Three-index conditions on a few orbitals: dimethyl peroxide (CH₃OOCH₃) with C1–H3 and C2–H4 at 1.6 Å, (6e, 6o)

The model geometry is C2, with these bond lengths in Å: C1–O1, C2–O2 1.40; O1–O2 1.42; C1–H1, C2–H6 1.10; C1–H2, C2–H5 1.09; C1–H3, C2–H4 1.09. Angles: O2–O1–C1 110°, H1–C1–O1 112°, H2–C1–O1 111°, H3–C1–O1 104°. Dihedrals: C2–O2–O1–C1 113°, O2–O1–C1–H1 −63°, H2–C1–O1–O2 60°, H3–C1–O1–O2 179°. From there C1–H3 and C2–H4 are set to 1.6 Å, the pieces moving rigidly. H is the Coulomb Hamiltonian of 6 electrons in the 6 natural orbitals of a ¹A CASSCF/6-31G solution, with 14 inner orbitals (7 a, 7 b) kept full. This finite model is defined by its integrals in double precision, and its lower bounds say nothing about the continuum.

Orbitals (C2 labels; main atomic weights):
1 (a): σ(O1–O2); O 2p 77%, C 2p 13%
2 (b): σ(C1–H3, C2–H4); H3/H4 1s 45%, C 2p 45%
3 (a): σ(O–O, C–H); H3/H4 1s 43%, C 2p 32%
4 (b): σ*(O–O, C–H); H3/H4 1s 48%, C 2p 25%
5 (a): σ*(C1–H3, C2–H4); H3/H4 1s 50%, C 2p 40%
6 (b): σ*(O1–O2); O 2p 69%, C 2p 14%

The determinant Φ with occupations |222000⟩ lies at −228.5632 hartree. E is H's lowest singlet eigenvalue, in millihartree (mEh) from there, and −E will be called the correlation energy. On which orbitals must T1 and T2′ be imposed to mend the DQG lower bound?

Energy bounds are rounded outwards (lower ones down, upper ones up). The gaps and percentages that follow come from the printed numbers.

⟨H⟩ is linear in the one- and two-electron density matrices (the moments), so its minimum under conditions that every state obeys is a lower bound, here certified in interval arithmetic. The minimizing moments are called the optimum. With annihilators a, occupations n = a†a and their total N, ⟨B†B⟩ ≥ 0 for any linear combination B of monomials aa (D), a†a† (Q) or a†a (G). For aaa (T1) or a†aa (T2), the three-electron terms cancel in ⟨B†B + BB†⟩ ≥ 0. T2′ is ⟨B†B + CC†⟩ ≥ 0, where C is of type a†aa and B adds single annihilators to it. The moments are spin-invariant, and obey the sum rules ⟨X(N − 6)⟩ = ⟨XS_z⟩ = 0 for X = 1 or a†a.

Full CI (92 ¹A functions) gives a state Ψ with the leading weights |222000⟩ 0.885, |211110⟩ 0.030, |121101⟩ 0.0097, |022002⟩ 0.0093, |202020⟩ 0.0087, |220200⟩ 0.0087 and occupations 1.939, 1.917, 1.905, 0.094, 0.083, 0.062. Ψ proves E ≤ −115.1309 and is numerically exact, so a lower bound's gap to that is its own slack. DQG gives E ≥ −116.463 in 0.05 s, a gap of 1.3321 mEh, or 1.2% of the correlation energy.

Restricted to k orbitals, T1 and T2′ are matrices with one row for each operator, or k(2k² − k + 1) spin-adapted rows. The DQG optimum, with (uncertified) occupations 1.939, 1.916, 1.903, 0.097, 0.083, 0.062, violates them by over 10⁻⁵ on 2 of the 15 pairs, 8 of the 20 triples and 15 of the 15 quadruples of orbitals. An eigenvalue is the least value of a condition's mean square over B with coefficients of norm 1. Each line below adds the conditions on one of the most violated sets to DQG, or on all sets of a size at once, as separate matrices.
orbitals | rows | lowest eigenvalue | E ≥ | DQG gap closed
{4,6} | 14 | −0.00006 | −116.463 | 0%
{1,3} | 14 | −0.00003 | −116.463 | 0%
{1,2,3} | 48 | −0.0024 | −116.402 | 4.6%
{4,5,6} | 48 | −0.0023 | −116.416 | 3.5%
{2,4,6} | 48 | −0.0019 | −116.456 | 0.5%
{2,4,5,6} | 116 | −0.0031 | −116.396 | 5.0%
{1,2,3,5} | 116 | −0.0028 | −116.392 | 5.3%
{1,2,3,6} | 116 | −0.0028 | −116.321 | 11%
{1,2,3,4} | 116 | −0.0027 | −116.325 | 10%
all pairs | 210 | – | −116.463 | 0%
all triples | 960 | – | −116.298 | 12%
all quadruples | 1740 | – | −116.034 | 32%

Now grow the best of those quadruples, 1 [σ(O1–O2)], 2 [σ(C1–H3, C2–H4)], 3 [σ(O–O, C–H)] and 6 [σ*(O1–O2)], by adding each time the orbital that exposes the lowest eigenvalue. The DQG optimum violates T2′ on the set. Take B₁ = a†₃↓a₂↑a₁↑ and B₂ = a†₂↓a₃↑a₁↑ (braces are anticommutators).
rounded mean of | Ψ | DQG
{B₁†, B₁} = n₁↑n₂↑(1−n₃↓) + (1−n₁↑)(1−n₂↑)n₃↓ = n₃↓ + n₁↑n₂↑ − n₁↑n₃↓ − n₂↑n₃↓ | 0.0189 | 0.0254
{B₂†, B₂} = n₁↑(1−n₂↓)n₃↑ + (1−n₁↑)n₂↓(1−n₃↑) | 0.0195 | 0.0087
{B₁†, B₂} = −[n₁↑ + (1−n₁↑)]a†₂↑a†₂↓a₃↓a₃↑ = −a†₂↑a†₂↓a₃↓a₃↑ | −0.0177 | −0.0165
In the last column the cross term's size exceeds the Cauchy–Schwarz limit √(0.0254×0.0087) = 0.0149. For B = B₁ + 2B₂, ⟨B†B + BB†⟩ = 0.0254 + 4×0.0087 − 4×0.0165 = −0.0058, against 0.0261 in Ψ. With 116 rows on {1,2,3,6} (0.08 s), E ≥ −116.321: 11% of the DQG gap is closed.

Adding orbital 4 or 5 would expose an eigenvalue of −0.0046 or −0.0049, so 5 [σ*(C1–H3, C2–H4)] is next. The previous optimum violates T1 on the enlarged set. Take B₁ = a₅↓a₃↑a₂↑ and B₂ = a₆↓a₃↑a₁↑.
rounded mean of | Ψ | optimum
{B₁†, B₁} = n₂↑n₃↑n₅↓ + (1−n₂↑)(1−n₃↑)(1−n₅↓) = 1 − n₂↑ − n₃↑ − n₅↓ + n₂↑n₃↑ + n₂↑n₅↓ + n₃↑n₅↓ | 0.0034 | 0.0018
{B₂†, B₂} = n₁↑n₃↑n₆↓ + (1−n₁↑)(1−n₃↑)(1−n₆↓) | 0.0031 | 0.0012
{B₁†, B₂} = [n₃↑ + (1−n₃↑)]a†₂↑a†₅↓a₆↓a₁↑ = a†₂↑a†₅↓a₆↓a₁↑ | −0.0030 | −0.0022
In the last column the cross term's size exceeds the Cauchy–Schwarz limit √(0.0018×0.0012) = 0.0015. For B = B₁ + B₂, ⟨B†B + BB†⟩ = 0.0018 + 0.0012 − 2×0.0022 = −0.0014, against 0.0005 in Ψ.
The previous optimum violates T2′ on the enlarged set. Take B₁ = a†₂↓a₁↓a₁↑, B₂ = a†₆↓a₅↑a₁↓, B₃ = a†₅↓a₆↑a₃↓ and B₄ = a†₅↓a₆↑a₁↓, with {B₁†, B₃} = {B₂†, B₃} = 0.
rounded mean of | Ψ | optimum
{B₁†, B₁} = n₁↑n₁↓(1−n₂↓) + (1−n₁↑)(1−n₁↓)n₂↓ = n₂↓ + n₁↑n₁↓ − n₁↑n₂↓ − n₁↓n₂↓ | 0.05387 | 0.04902
{B₂†, B₂} = n₁↓n₅↑(1−n₆↓) + (1−n₁↓)(1−n₅↑)n₆↓ | 0.05196 | 0.03952
{B₃†, B₃} = n₃↓(1−n₅↓)n₆↑ + (1−n₃↓)n₅↓(1−n₆↑) | 0.03688 | 0.03509
{B₄†, B₄} = n₁↓(1−n₅↓)n₆↑ + (1−n₁↓)n₅↓(1−n₆↑) | 0.01170 | 0.00772
{B₁†, B₂} = −[n₁↓ + (1−n₁↓)]a†₁↑a†₆↓a₅↑a₂↓ = −a†₁↑a†₆↓a₅↑a₂↓ | −0.00014 | −0.00103
{B₁†, B₄} = −[n₁↓ + (1−n₁↓)]a†₁↑a†₅↓a₆↑a₂↓ = −a†₁↑a†₅↓a₆↑a₂↓ | −0.00258 | −0.00569
{B₂†, B₄} = −[n₁↓ + (1−n₁↓)]a†₅↑a†₅↓a₆↓a₆↑ = −a†₅↑a†₅↓a₆↓a₆↑ | −0.00360 | −0.00607
{B₃†, B₄} = [(1−n₅↓)n₆↑ − n₅↓(1−n₆↑)]a†₃↓a₁↓ = −(n₅↓ − n₆↑)a†₃↓a₁↓ | −0.01648 | −0.01526
For B = B₁ + B₂ + 3B₃ + 7B₄, the last column gives ⟨B†B + BB†⟩ = 0.04902 + 0.03952 + 9×0.03509 + 49×0.00772 − 2×0.00103 − 14×0.00569 − 14×0.00607 − 42×0.01526 = −0.02499, against 0.23209 in Ψ. With 230 rows on {1,2,3,5,6} (0.2 s), E ≥ −115.700: 57% of the DQG gap is closed.

Orbital 4 [σ*(O–O, C–H)] comes last. The previous optimum violates T1 on the enlarged set. Take B₁ = a₆↑a₃↑a₂↑, B₂ = a₅↑a₃↑a₁↑ and B₃ = a₄↑a₃↑a₂↑.
rounded mean of | Ψ | optimum
{B₁†, B₁} = n₂↑n₃↑n₆↑ + (1−n₂↑)(1−n₃↑)(1−n₆↑) = 1 − n₂↑ − n₃↑ − n₆↑ + n₂↑n₃↑ + n₂↑n₆↑ + n₃↑n₆↑ | 0.0180 | 0.0229
{B₂†, B₂} = n₁↑n₃↑n₅↑ + (1−n₁↑)(1−n₃↑)(1−n₅↑) | 0.0190 | 0.0150
{B₃†, B₃} = n₂↑n₃↑n₄↑ + (1−n₂↑)(1−n₃↑)(1−n₄↑) | 0.0085 | 0.0088
{B₁†, B₂} = [n₃↑ + (1−n₃↑)]a†₂↑a†₆↑a₅↑a₁↑ = a†₂↑a†₆↑a₅↑a₁↑ | −0.0033 | −0.0038
{B₁†, B₃} = [n₂↑n₃↑ − (1−n₂↑)(1−n₃↑)]a†₆↑a₄↑ = −(1 − n₂↑ − n₃↑)a†₆↑a₄↑ | 0.0087 | 0.0105
{B₂†, B₃} = [n₃↑ + (1−n₃↑)]a†₁↑a†₅↑a₄↑a₂↑ = a†₁↑a†₅↑a₄↑a₂↑ | 0.0071 | 0.0070
For B = B₁ + B₂ − 2B₃, the last column gives ⟨B†B + BB†⟩ = 0.0229 + 0.0150 + 4×0.0088 − 2×0.0038 − 4×0.0105 − 4×0.0070 = −0.0045, against 0.0012 in Ψ.
The previous optimum violates T2′ on the enlarged set. Take B₁ = a†₆↓a₅↑a₄↑, B₂ = a†₅↓a₆↑a₄↑ and B₃ = a†₆↓a₆↑a₅↑.
rounded mean of | Ψ | optimum
{B₁†, B₁} = n₄↑n₅↑(1−n₆↓) + (1−n₄↑)(1−n₅↑)n₆↓ = n₆↓ + n₄↑n₅↑ − n₄↑n₆↓ − n₅↑n₆↓ | 0.0191 | 0.0242
{B₂†, B₂} = n₄↑(1−n₅↓)n₆↑ + (1−n₄↑)n₅↓(1−n₆↑) | 0.0195 | 0.0151
{B₃†, B₃} = n₅↑n₆↑(1−n₆↓) + (1−n₅↑)(1−n₆↑)n₆↓ | 0.0086 | 0.0078
{B₁†, B₂} = −[n₄↑ + (1−n₄↑)]a†₅↑a†₅↓a₆↓a₆↑ = −a†₅↑a†₅↓a₆↓a₆↑ | −0.0036 | −0.0056
{B₁†, B₃} = −[n₅↑(1−n₆↓) − (1−n₅↑)n₆↓]a†₄↑a₆↑ = −(n₅↑ − n₆↓)a†₄↑a₆↑ | 0.0093 | 0.0105
{B₂†, B₃} = −[n₆↑ + (1−n₆↑)]a†₄↑a†₆↓a₅↓a₅↑ = −a†₄↑a†₆↓a₅↓a₅↑ | 0.0065 | 0.0051
For B = B₁ + B₂ − 2B₃, the last column gives ⟨B†B + BB†⟩ = 0.0242 + 0.0151 + 4×0.0078 − 2×0.0056 − 4×0.0105 − 4×0.0051 = −0.0031, against 0.0026 in Ψ. With 402 rows on {1,2,3,4,5,6} (0.4 s), E ≥ −115.1396: 99.3% of the DQG gap is closed, and 0.0087 mEh (0.0076% of the correlation energy) is left.

Leaving one orbital out loses part of the full gain, from DQG to T1 and T2′ on all orbitals:
orbital | occupation in Ψ | E ≥ | share of the full gain lost
1 [σ(O1–O2)] | 1.939 | −115.896 | 57%
2 [σ(C1–H3, C2–H4)] | 1.917 | −115.918 | 59%
3 [σ(O–O, C–H)] | 1.905 | −115.689 | 42%
4 [σ*(O–O, C–H)] | 0.094 | −115.700 | 42%
5 [σ*(C1–H3, C2–H4)] | 0.083 | −115.841 | 53%
6 [σ*(O1–O2)] | 0.062 | −115.902 | 58%

So 5 of the 6 orbitals, with 57% of the rows, bring 58% of what all 6 gain.